Three-index conditions on a few orbitals: triplet p-xylylene (C₈H₈), (8e, 8o)

The model geometry, chosen for the triplet, is planar D2h, with these bond lengths in Å: C1–C2, C5–C6 1.41; C2–C3, C2–C8, C4–C5, C5–C7 1.41; C3–C4, C7–C8 1.38; C1–H1, C1–H2, C6–H5, C6–H6 1.07; C3–H3, C4–H4, C7–H7, C8–H8 1.08. Angles: C4–C3–C2 121°, H3–C3–C2 119°, H1–C1–C2 121°. H is the Coulomb Hamiltonian of 8 electrons in the 8 natural orbitals of a ³B₁u CASSCF/6-31G solution, with 24 inner orbitals (8 ag, 4 b₃g, 7 b₁u, 5 b₂u) kept full. This finite model is defined by its integrals in double precision, and its lower bounds say nothing about the continuum.

Orbitals (D2h labels; main atomic weights):
1 (b₃u): π(C–C); C3/C4/C7/C8 2p 61%, C2/C5 2p 34%
2 (b₂g): π(C–C); C2/C5 2p 59%, C3/C4/C7/C8 2p 23%
3 (b₁g): π(C3–C4, C7–C8); C3/C4/C7/C8 2p 100%
4 (b₃u): nonbonding π; C1/C6 2p 78%, C3/C4/C7/C8 2p 16%
5 (b₂g): nonbonding π; C1/C6 2p 77%, C3/C4/C7/C8 2p 17%
6 (au): π*(C3–C4, C7–C8); C3/C4/C7/C8 2p 99%
7 (b₃u): π*(C–C); C2/C5 2p 61%, C3/C4/C7/C8 2p 22%
8 (b₂g): π*(C–C); C3/C4/C7/C8 2p 60%, C2/C5 2p 36%

The determinant Φ with occupations |22211000⟩ and unpaired spins up lies at −307.4074 hartree. E is H's lowest triplet eigenvalue, in millihartree (mEh) from there, and −E will be called the correlation energy. On which orbitals must T1 and T2′ be imposed to mend the DQG lower bound?

Energy bounds are rounded outwards (lower ones down, upper ones up). The gaps and percentages that follow come from the printed numbers.

⟨H⟩ is linear in the one- and two-electron density matrices (the moments), so its minimum under conditions that every state obeys is a lower bound, here certified in interval arithmetic. The minimizing moments are called the optimum. With annihilators a, occupations n = a†a and their total N, ⟨B†B⟩ ≥ 0 for any linear combination B of monomials aa (D), a†a† (Q) or a†a (G). For aaa (T1) or a†aa (T2), the three-electron terms cancel in ⟨B†B + BB†⟩ ≥ 0. T2′ is ⟨B†B + CC†⟩ ≥ 0, where C is of type a†aa and B adds single annihilators to it. With S_z = S = 1, the sum rules are ⟨X(N↑ − 5)⟩ = ⟨X(N↓ − 3)⟩ = ⟨XS₊⟩ = 0 for X = 1 or a†a.

Full CI (596 ³B₁u functions) gives a state Ψ with the leading weights |22211000⟩ 0.825, |22011200⟩ 0.021, |21220010⟩ 0.021, |22120100⟩ 0.020, |21111110⟩ 0.017, |12111101⟩ 0.011 and occupations 1.952, 1.895, 1.871, 1.045, 0.957, 0.130, 0.105, 0.044. Ψ proves E ≤ −91.392 and is numerically exact, so a lower bound's gap to that is its own slack. DQG gives E ≥ −106.91 in 0.8 s, a gap of 15.518 mEh, or 17% of the correlation energy.

Restricted to k orbitals, T1 and T2′ are matrices with one row for each operator, or C(2k,3) + 2k C(2k,2) + 2k rows. The DQG optimum, with (uncertified) occupations 1.944, 1.887, 1.849, 1.051, 0.952, 0.151, 0.113, 0.053, violates them by over 10⁻⁵ on 1 of the 28 pairs, 17 of the 56 triples and 60 of the 70 quadruples of orbitals. An eigenvalue is the least value of a condition's mean square over B with coefficients of norm 1. Each line below adds the conditions on one of the most violated sets to DQG, or on all sets of a size at once, as separate matrices.
orbitals | rows | lowest eigenvalue | E ≥ | DQG gap closed
{1,8} | 32 | −0.0016 | −106.90 | 0.1%
{1,7,8} | 116 | −0.0032 | −106.88 | 0.2%
{1,2,8} | 116 | −0.0029 | −106.88 | 0.2%
{1,5,8} | 116 | −0.0028 | −106.89 | 0.1%
{2,5,6,8} | 288 | −0.0080 | −106.75 | 1.0%
{1,3,4,7} | 288 | −0.0078 | −106.76 | 1.0%
{1,2,7,8} | 288 | −0.0075 | −106.37 | 3.5%
{1,2,5,7} | 288 | −0.0063 | −106.79 | 0.8%
all pairs | 896 | – | −106.90 | 0.1%
all triples | 6496 | – | −106.84 | 0.5%

Now grow the best of those quadruples, 1, 2 [π(C–C)] and 7, 8 [π*(C–C)], by adding each time the orbital that exposes the lowest eigenvalue. The DQG optimum violates T1 on the set. Take B₁ = a₈↓a₈↑a₇↑, B₂ = a₇↑a₁↓a₁↑ and B₃ = a₇↑a₂↓a₂↑ (braces are anticommutators).
rounded mean of | Ψ | DQG
{B₁†, B₁} = n₇↑n₈↑n₈↓ + (1−n₇↑)(1−n₈↑)(1−n₈↓) = 1 − n₇↑ − n₈↑ − n₈↓ + n₇↑n₈↑ + n₇↑n₈↓ + n₈↑n₈↓ | 0.9002 | 0.9137
{B₂†, B₂} = n₁↑n₁↓n₇↑ + (1−n₁↑)(1−n₁↓)(1−n₇↑) | 0.0594 | 0.0546
{B₃†, B₃} = n₂↑n₂↓n₇↑ + (1−n₂↑)(1−n₂↓)(1−n₇↑) | 0.0116 | 0.0040
{B₁†, B₂} = [n₇↑ + (1−n₇↑)]a†₈↑a†₈↓a₁↓a₁↑ = a†₈↑a†₈↓a₁↓a₁↑ | −0.0395 | −0.0280
{B₁†, B₃} = [n₇↑ + (1−n₇↑)]a†₈↑a†₈↓a₂↓a₂↑ = a†₈↑a†₈↓a₂↓a₂↑ | −0.0294 | −0.0537
{B₂†, B₃} = [n₇↑ + (1−n₇↑)]a†₁↑a†₁↓a₂↓a₂↑ = a†₁↑a†₁↓a₂↓a₂↑ | 0.0059 | 0.0101
For B = B₁ − 2B₂ + 15B₃, the last column gives ⟨B†B + BB†⟩ = 0.9137 + 4×0.0546 + 225×0.0040 + 4×0.0280 − 30×0.0537 − 60×0.0101 = −0.0729, against 2.6698 in Ψ. With 288 rows on {1,2,7,8} (0.9 s), E ≥ −106.37: 3.5% of the DQG gap is closed.

Adding orbital 3, 4, 5 or 6 would expose an eigenvalue of −0.0079, −0.0060, −0.0059 or −0.0083, so 6 [π*(C3–C4, C7–C8)] is next. The previous optimum violates T1 on the enlarged set. Take B₁ = a₈↑a₆↓a₂↓ and B₂ = a₇↑a₆↓a₁↓.
rounded mean of | Ψ | optimum
{B₁†, B₁} = n₂↓n₆↓n₈↑ + (1−n₂↓)(1−n₆↓)(1−n₈↑) = 1 − n₂↓ − n₆↓ − n₈↑ + n₂↓n₆↓ + n₂↓n₈↑ + n₆↓n₈↑ | 0.0554 | 0.0607
{B₂†, B₂} = n₁↓n₆↓n₇↑ + (1−n₁↓)(1−n₆↓)(1−n₇↑) | 0.0219 | 0.0060
{B₁†, B₂} = [n₆↓ + (1−n₆↓)]a†₂↓a†₈↑a₇↑a₁↓ = a†₂↓a†₈↑a₇↑a₁↓ | 0.0265 | 0.0240
In the last column the cross term's size exceeds the Cauchy–Schwarz limit √(0.0607×0.0060) = 0.0191. For B = B₁ − 2B₂, ⟨B†B + BB†⟩ = 0.0607 + 4×0.0060 − 4×0.0240 = −0.0113, against 0.0370 in Ψ.
The previous optimum violates T2′ on the enlarged set. Take B₁ = a†₇↓a₆↓a₂↓ and B₂ = a†₆↑a₇↑a₂↓.
rounded mean of | Ψ | optimum
{B₁†, B₁} = n₂↓n₆↓(1−n₇↓) + (1−n₂↓)(1−n₆↓)n₇↓ = n₇↓ + n₂↓n₆↓ − n₂↓n₇↓ − n₆↓n₇↓ | 0.0449 | 0.0433
{B₂†, B₂} = n₂↓(1−n₆↑)n₇↑ + (1−n₂↓)n₆↑(1−n₇↑) | 0.0110 | 0.0014
{B₁†, B₂} = [n₂↓ + (1−n₂↓)]a†₆↑a†₆↓a₇↓a₇↑ = a†₆↑a†₆↓a₇↓a₇↑ | 0.0069 | 0.0114
In the last column the cross term's size exceeds the Cauchy–Schwarz limit √(0.0433×0.0014) = 0.0078. For B = B₁ − 3B₂, ⟨B†B + BB†⟩ = 0.0433 + 9×0.0014 − 6×0.0114 = −0.0125, against 0.1025 in Ψ. With 580 rows on {1,2,6,7,8} (1.1 s), E ≥ −106.03: 5.7% of the DQG gap is closed.

Adding orbital 3, 4 or 5 would expose an eigenvalue of −0.012, −0.0093 or −0.0097, so 3 [π(C3–C4, C7–C8)] is next. The previous optimum violates T1 on the enlarged set. Take B₁ = a₈↑a₆↓a₆↑, B₂ = a₆↑a₃↑a₁↓ and B₃ = a₈↑a₃↓a₃↑.
rounded mean of | Ψ | optimum
{B₁†, B₁} = n₆↑n₆↓n₈↑ + (1−n₆↑)(1−n₆↓)(1−n₈↑) = 1 − n₆↑ − n₆↓ − n₈↑ + n₆↑n₆↓ + n₆↑n₈↑ + n₆↓n₈↑ | 0.8807 | 0.8799
{B₂†, B₂} = n₁↓n₃↑n₆↑ + (1−n₁↓)(1−n₃↑)(1−n₆↑) | 0.0526 | 0.0659
{B₃†, B₃} = n₃↑n₃↓n₈↑ + (1−n₃↑)(1−n₃↓)(1−n₈↑) | 0.0414 | 0.0264
{B₁†, B₂} = [n₆↑ + (1−n₆↑)]a†₆↓a†₈↑a₃↑a₁↓ = a†₆↓a†₈↑a₃↑a₁↓ | −0.0586 | −0.0783
{B₁†, B₃} = [n₈↑ + (1−n₈↑)]a†₆↑a†₆↓a₃↓a₃↑ = a†₆↑a†₆↓a₃↓a₃↑ | −0.1478 | −0.1456
{B₂†, B₃} = −[n₃↑ + (1−n₃↑)]a†₁↓a†₆↑a₈↑a₃↓ = −a†₁↓a†₆↑a₈↑a₃↓ | 0.0317 | 0.0291
For B = B₁ − 2B₂ + 7B₃, the last column gives ⟨B†B + BB†⟩ = 0.8799 + 4×0.0659 + 49×0.0264 + 4×0.0783 − 14×0.1456 − 28×0.0291 = −0.1029, against 0.3973 in Ψ.
The previous optimum violates T2′ on the enlarged set. Take B₁ = a†₇↓a₇↑a₆↓ and B₂ = a†₃↓a₇↑a₂↓.
rounded mean of | Ψ | optimum
{B₁†, B₁} = n₆↓n₇↑(1−n₇↓) + (1−n₆↓)(1−n₇↑)n₇↓ = n₇↓ + n₆↓n₇↑ − n₆↓n₇↓ − n₇↑n₇↓ | 0.0246 | 0.0282
{B₂†, B₂} = n₂↓(1−n₃↓)n₇↑ + (1−n₂↓)n₃↓(1−n₇↑) | 0.0102 | −0.0002
{B₁†, B₂} = [n₇↑ + (1−n₇↑)]a†₃↓a†₆↓a₇↓a₂↓ = a†₃↓a†₆↓a₇↓a₂↓ | 0.0044 | 0.0082
The last column's −0.0002 for B₂ is already impossible, and the cross term makes it worse. For B = B₁ − 3B₂, ⟨B†B + BB†⟩ = 0.0282 − 9×0.0002 − 6×0.0082 = −0.0228, against 0.0900 in Ψ. With 1,024 rows on {1,2,3,6,7,8} (1.6 s), E ≥ −104.00: 19% of the DQG gap is closed.

Adding orbital 4 or 5 would expose an eigenvalue of −0.013 or −0.013, so 4 [nonbonding π] is next. The previous optimum violates T1 on the enlarged set. Take B₁ = a₄↓a₃↑a₂↓, B₂ = a₆↓a₁↓a₁↑, B₃ = a₆↓a₄↑a₁↓ and B₄ = a₆↓a₃↓a₃↑, with {B₁†, B₂} = {B₁†, B₃} = 0.
rounded mean of | Ψ | optimum
{B₁†, B₁} = n₂↓n₃↑n₄↓ + (1−n₂↓)(1−n₃↑)(1−n₄↓) = 1 − n₂↓ − n₃↑ − n₄↓ + n₂↓n₃↑ + n₂↓n₄↓ + n₃↑n₄↓ | 0.0372 | 0.0516
{B₂†, B₂} = n₁↑n₁↓n₆↓ + (1−n₁↑)(1−n₁↓)(1−n₆↓) | 0.0378 | 0.0322
{B₃†, B₃} = n₁↓n₄↑n₆↓ + (1−n₁↓)(1−n₄↑)(1−n₆↓) | 0.0379 | 0.0312
{B₄†, B₄} = n₃↑n₃↓n₆↓ + (1−n₃↑)(1−n₃↓)(1−n₆↓) | 0.0056 | 0.0067
{B₁†, B₄} = −[n₃↑ + (1−n₃↑)]a†₂↓a†₄↓a₆↓a₃↓ = −a†₂↓a†₄↓a₆↓a₃↓ | −0.0050 | −0.0137
{B₂†, B₃} = −[n₁↓n₆↓ − (1−n₁↓)(1−n₆↓)]a†₁↑a₄↑ = (1 − n₁↓ − n₆↓)a†₁↑a₄↑ | 0.0007 | 0.0038
{B₂†, B₄} = [n₆↓ + (1−n₆↓)]a†₁↑a†₁↓a₃↓a₃↑ = a†₁↑a†₁↓a₃↓a₃↑ | 0.0081 | 0.0098
{B₃†, B₄} = [n₆↓ + (1−n₆↓)]a†₁↓a†₄↑a₃↓a₃↑ = a†₁↓a†₄↑a₃↓a₃↑ | −0.0049 | −0.0094
For B = B₁ − B₂ + B₃ + 3B₄, the last column gives ⟨B†B + BB†⟩ = 0.0516 + 0.0322 + 0.0312 + 9×0.0067 − 6×0.0137 − 2×0.0038 − 6×0.0098 − 6×0.0094 = −0.0297, against 0.0539 in Ψ. With 1,652 rows on {1,2,3,4,6,7,8} (3.5 s), E ≥ −99.54: 47% of the DQG gap is closed.

Orbital 5 [nonbonding π] comes last. With 2,496 rows on {1,2,3,4,5,6,7,8} (7.7 s), E ≥ −92.228: 95% of the DQG gap is closed, and 0.836 mEh (0.91% of the correlation energy) is left.

Leaving one orbital out loses part of the full gain, from DQG to T1 and T2′ on all orbitals:
orbital | occupation in Ψ | E ≥ | share of the full gain lost
1 [π(C–C)] | 1.952 | −102.02 | 67%
2 [π(C–C)] | 1.895 | −101.65 | 64%
3 [π(C3–C4, C7–C8)] | 1.871 | −100.09 | 54%
4 [nonbonding π] | 1.045 | −99.77 | 51%
5 [nonbonding π] | 0.957 | −99.54 | 50%
6 [π*(C3–C4, C7–C8)] | 0.130 | −99.94 | 53%
7 [π*(C–C)] | 0.105 | −101.38 | 62%
8 [π*(C–C)] | 0.044 | −102.03 | 67%

So 7 of the 8 orbitals, with 66% of the rows, bring 50% of what all 8 gain.